Ground state of a quantum tree with seven Dirichlet ends

The wires are AB, AC, BD, BE, CF, EG, EH, FI, IJ, IL, JK, AO, BO, CO, DO, DO, FO, JO of length 1. On each, the Hamiltonian is −d²/dx². At an end marked O, ψ = 0. At the vertices A to L, ψ is continuous and its outgoing slopes add up to zero. Bound the lowest level λ₁.

Bounds are rounded outwards (lower ones down, upper ones up), and the tabulated energies are rounded up. Gaps come from the printed bounds.

The total length is 18, and cutting BE, EG, EH, IL or JK would isolate a part from O, so rearrangement onto an interval with one free end gives λ₁ ≥ π²/1296 ≥ 0.00761.

The torsion function w solves −w″ = 1. Its vertex values, named after the vertices, obey Σ(own − neighbour's)/ℓ = Σℓ/2, summed over a vertex's wires, of lengths ℓ:

6A − 2B − 2C = 3
−A + 4B − D − E = 2
−2A + 6C − 2F = 3
−2B + 6D = 3
−2B + 6E − 2G − 2H = 3
−2C + 6F − 2I = 3
−2E + 2G = 1
−2E + 2H = 1
−2F + 6I − 2J − 2L = 3
−2I + 6J − 2K = 3
−2J + 2K = 1
−2I + 2L = 1

So (A, B, C, D, E, F, G, H, I, J, K, L) = (654, 849, 630, 444, 1654, 753, 1815, 1815, 1146, 895, 1056, 1307)/322.

wire | ℓ | w, with x from the first end | maximum | ∫w | ∫w²
AB | 1 | 327/161 + 178x/161 − x²/2 | 2.637 at B | 2.417 | 5.87
AC | 1 | 327/161 + 137x/322 − x²/2 | 2.122 at x = 137/322 | 2.077 | 4.32
BD | 1 | 849/322 − 122x/161 − x²/2 | 2.637 at B | 2.091 | 4.51
BE | 1 | 849/322 + 3x − x²/2 | 5.137 at E | 3.970 | 16.28
CF | 1 | 45/23 + 142x/161 − x²/2 | 2.345 at x = 142/161 | 2.231 | 4.99
EG | 1 | 827/161 + x − x²/2 | 5.6366 at G | 5.470 | 29.94
EH | 1 | 827/161 + x − x²/2 | 5.6366 at H | 5.470 | 29.94
FI | 1 | 753/322 + 277x/161 − x²/2 | 3.559 at I | 3.032 | 9.32
IJ | 1 | 573/161 − 45x/161 − x²/2 | 3.559 at I | 3.253 | 10.63
IL | 1 | 573/161 + x − x²/2 | 4.059 at L | 3.892 | 15.17
JK | 1 | 895/322 + x − x²/2 | 3.280 at K | 3.113 | 9.71
AO | 1 | 327/161 − 493x/322 − x²/2 | 2.031 at A | 1.099 | 1.55
BO | 1 | 849/322 − 344x/161 − x²/2 | 2.637 at B | 1.402 | 2.55
CO | 1 | 45/23 − 67x/46 − x²/2 | 45/23 at C | 1.062 | 1.45
DO | 1 | 222/161 − 283x/322 − x²/2 | 1.379 at D | 0.773 | 0.76
DO | 1 | 222/161 − 283x/322 − x²/2 | 1.379 at D | 0.773 | 0.76
FO | 1 | 753/322 − 296x/161 − x²/2 | 2.339 at F | 1.253 | 2.03
JO | 1 | 895/322 − 367x/161 − x²/2 | 2.780 at J | 1.473 | 2.82

For a positive function, the least value of −w″/w is a lower bound (Barta), so λ₁ ≥ 1/max w ≥ 0.1774. As a trial state, w gives λ₁ ≤ ∫w/∫w² ≈ 44.85/152.6, at most 0.2940.

Grounding one more vertex (ψ = 0 there) gives a lowest level of at most λ₂. The new torsion function peaks at 39/8 for A, 3.947 for B, 75/14 for C, 5.110 for D, 3.992 for E, 5.509 for F, 4.016 for G, 4.016 for H, 89/16 for I, 5.601 for J, 5.619 for K and 5.597 for L. With B grounded it has A = 48/47, C = 147/94, D = 1/2, E = 5/2, F = 102/47, G = 3, H = 3, I = 162/47, J = 128/47, K = 303/94, L = 371/94 and peaks at L, so Barta gives λ₂ ≥ 0.253.

The energy of w is 44.85/152.6 ≈ 0.2939, and its variance is 18/152.6 − 0.2939² ≈ 0.0316. Temple's inequality needs λ₂ above that energy, so 0.253 is of no use with w. Each further step solves −v″ = w and replaces w by v. The table gives its energy and variance, and Temple's bound both with λ₂ ≥ 0.253 and with λ₂ ≥ 0.352, which an exact count of levels proves.

step | upper | variance | lower, with 0.253 | with 0.352 | smaller gap/upper | time so far
1 | 0.2940 | 0.0316 | no bound | no bound | – | <1 ms
2 | 0.2623 | 0.00255 | no bound | 0.2338 | 11% | 2 ms
3 | 0.2524 | 0.00102 | no bound | 0.2421 | 4.1% | 5 ms
4 | 0.24743 | 0.000508 | 0.1562 | 0.2425 | 2.0% | 7 ms

With the bound on λ₂ at 1.42 times the last energy, this converges slowly. On a wire of length ℓ, a solution of energy k² is fixed by its end values, which allows an exact count. The number of levels below k² is Σ⌊kℓ/π⌋ plus the number of negative Gaussian pivots of the vertex matrix with diagonal Σ cot kℓ and off-diagonals −1/sin kℓ.

Here every kℓ is below π, so only the pivots count.

k | pivots, A to L | count
0.4925 | 5.59, 6.65, 4.69, 4.90, 4.81, 4.63, 0.933, 0.0037, 3.88, 4.44, 0.856, 0.062 | 0
0.4926 | 5.59, 6.65, 4.69, 4.90, 4.81, 4.63, 0.932, 0.0032, 3.77, 4.40, 0.848, −0.025 | 1

The count alone gives 0.242556 ≤ λ₁ ≤ 0.242655.